Building the Kantorovich potential of four electrons on 10 sites of a kagome lattice

A finite lattice model has four electrons, at most one per site. Along two unit vectors at 60°, the sites are A (2,0), B (1,1), C (2,1), D (3,1), E (0,2), F (2,2), G (0,3), H (1,3), J (2,3), K (0,4):

    A
   B C D
  E   F
   G H J
    K

The Coulomb pair energy 120/r is rounded to w = 120, 69, 60, 45, 40, 35 at squared distances r² = 1, 3, 4, 7, 9, 12. The mean occupations are ρ = A 0.2, B 0.9, C 0.3, D 0.3, E 0.3, F 0.4, G 0.2, H 0.4, J 0.8, K 0.2. A plan is a mixture of configurations (lists of occupied sites) with these means, and V is the least mean repulsion of any plan. No quantum state with these occupations has less.

The pair energies are
    B   C   D   E   F   G   H   J   K
A 120 120  69  60  60  45  45  40  35
B     120  60 120  69  69  60  45  45
C         120  69 120  60  69  60  45
D              45 120  45  60  69  40
E                  60 120  69  45  60
F                      69 120 120  60
G                         120  60 120
H                             120 120
J                                  69

Given any potential u on the sites, call a configuration's repulsion minus its sum of u its net energy. If c is the lowest of the 210 net energies, averaging gives V ≥ c + Σ u_i ρ_i. Start from u = 0. The lowest configurations are ADEK, AEJK, so V ≥ c = 69 + 60 + 35 + 45 + 40 + 60 = 309.

If every lowest configuration has at most k electrons in a set S, but ρ(S) > k, raising u on S by δ gains δ(ρ(S) − k), until a fuller configuration ties. Each step scans many sets for an S with a large gain. It lists the configurations that are lowest, then one that ties with them soonest and its present net energy.
1. S = BEFHJ has ρ = 2.8 but gets at most 2 from ADEK, AEJK. AEHJ has 3 there, at 379, so δ = 70. Now u = (0, 70, 0, 0, 70, 70, 0, 70, 70, 0), c = 169, V ≥ 365.
2. S = ABCDFGH has ρ = 2.7 but gets at most 2 from AEHJ, AEJK. AEFH has 3 there, at 414 − 70 − 70 − 70 = 204, so δ = 35. Now u = (35, 105, 35, 35, 70, 105, 35, 105, 70, 0), c = 99, V ≥ 389.5.
3. S = C has ρ = 0.3 but gets none from AEFH, AEHJ, BDEH, BDHJ. CEHJ has 1 there, at 432 − 35 − 70 − 105 − 70 = 152, so δ = 53. Now u = (35, 105, 88, 35, 70, 105, 35, 105, 70, 0), c = 99, V ≥ 405.4.
4. S = ABCDFK has ρ = 2.3 but gets at most 2 from AEFH, AEHJ, BDEH, BDHJ, CEHJ. BDJK has 3 there, at 328 − 105 − 35 − 70 = 118, so δ = 19. Now u = (54, 124, 107, 54, 70, 124, 35, 105, 70, 19), c = 61, V ≥ 411.1.
5. S = BCEFGJ has ρ = 2.9 but gets 2 from AEFH, BDEH, BDHJ, BDJK. BCJK has 3 there, at 384 − 124 − 107 − 70 − 19 = 64, so δ = 3. Now u = (54, 127, 110, 54, 73, 127, 38, 105, 73, 19), c = 55, V ≥ 413.8.
6. S = BF has ρ = 1.3 but gets 1 from AEFH, BCJK, BDEH, BDHJ, BDJK. BEFJ has 2 there, at 459 − 127 − 73 − 127 − 73 = 59, so δ = 4. Now u = (54, 131, 110, 54, 73, 131, 38, 105, 73, 19), c = 51, V ≥ 415.
7. S = BCFGH has ρ = 2.2 but gets at most 2 from AEFH, BCJK, BDEH, BDHJ, BDJK, BEFJ. ABFH has 3 there, at 474 − 54 − 131 − 131 − 105 = 53, so δ = 2. Now u = (54, 133, 112, 54, 73, 133, 40, 107, 73, 19), c = 47, V ≥ 415.4.
8. S = G has ρ = 0.2 but gets none from ABFH, AEFH, BCJK, BDEH, BDHJ, BEFJ. BDGJ has 1 there, at 348 − 133 − 54 − 40 − 73 = 48, so δ = 1. Now u = (54, 133, 112, 54, 73, 133, 41, 107, 73, 19), c = 47, V ≥ 415.6.
9. S = CFGHJ has ρ = 2.1 but gets at most 2 from ABFH, AEFH, BCJK, BDEH, BDGJ, BDHJ, BEFJ. BCHJ has 3 there, at 474 − 133 − 112 − 107 − 73 = 49, so δ = 2. Now u = (54, 133, 114, 54, 73, 135, 43, 109, 75, 19), c = 43, V ≥ 415.8.

The lowest configurations can now be mixed into ρ, and such a plan attains the bound:
probability | configuration | repulsion | sum of u
0.2 | BCJK | 120 + 45 + 45 + 60 + 45 + 69 = 384 | 341
0.2 | BDGJ | 60 + 69 + 45 + 45 + 69 + 60 = 348 | 305
0.2 | BEFJ | 120 + 69 + 45 + 60 + 45 + 120 = 459 | 416
0.1 | ABFH | 120 + 60 + 45 + 69 + 60 + 120 = 474 | 431
0.1 | AEFH | 60 + 60 + 45 + 60 + 69 + 120 = 414 | 371
0.1 | BCHJ | 120 + 60 + 45 + 69 + 60 + 120 = 474 | 431
0.1 | BDHJ | 60 + 60 + 45 + 60 + 69 + 120 = 414 | 371
Hence V = 0.2·384 + 0.2·348 + 0.2·459 + 0.1·474 + 0.1·414 + 0.1·474 + 0.1·414 = 415.8, which is 114.84 below the mean field, Σ_{i<j} w_ij ρ_i ρ_j = 530.64. Relative to that 114.84, the gap was 93% initially, 23% after step 2, 1.7% after step 5, 0.35% after step 7 and 0.17% after step 8.

Other starting points would have given:
trial potential | u, rounded | lowest | V ≥ | gap
the Hartree potential Σ_{j≠i} w_ij ρ_j | 273, 224, 333, 262, 278, 334, 286, 314, 223, 242 | AEFK | 269.3 | 128%
the Fermi–Amaldi potential, 3/4 of Σ_{j≠i} w_ij ρ_j | 205, 168, 250, 196, 208, 250, 215, 236, 167, 182 | AEFK | 285.8 | 113%
the potential of ρ less the one unit of charge nearest the site (its own first) | 177, 212, 249, 178, 194, 262, 190, 242, 199, 156 | AEFH | 381.5 | 30%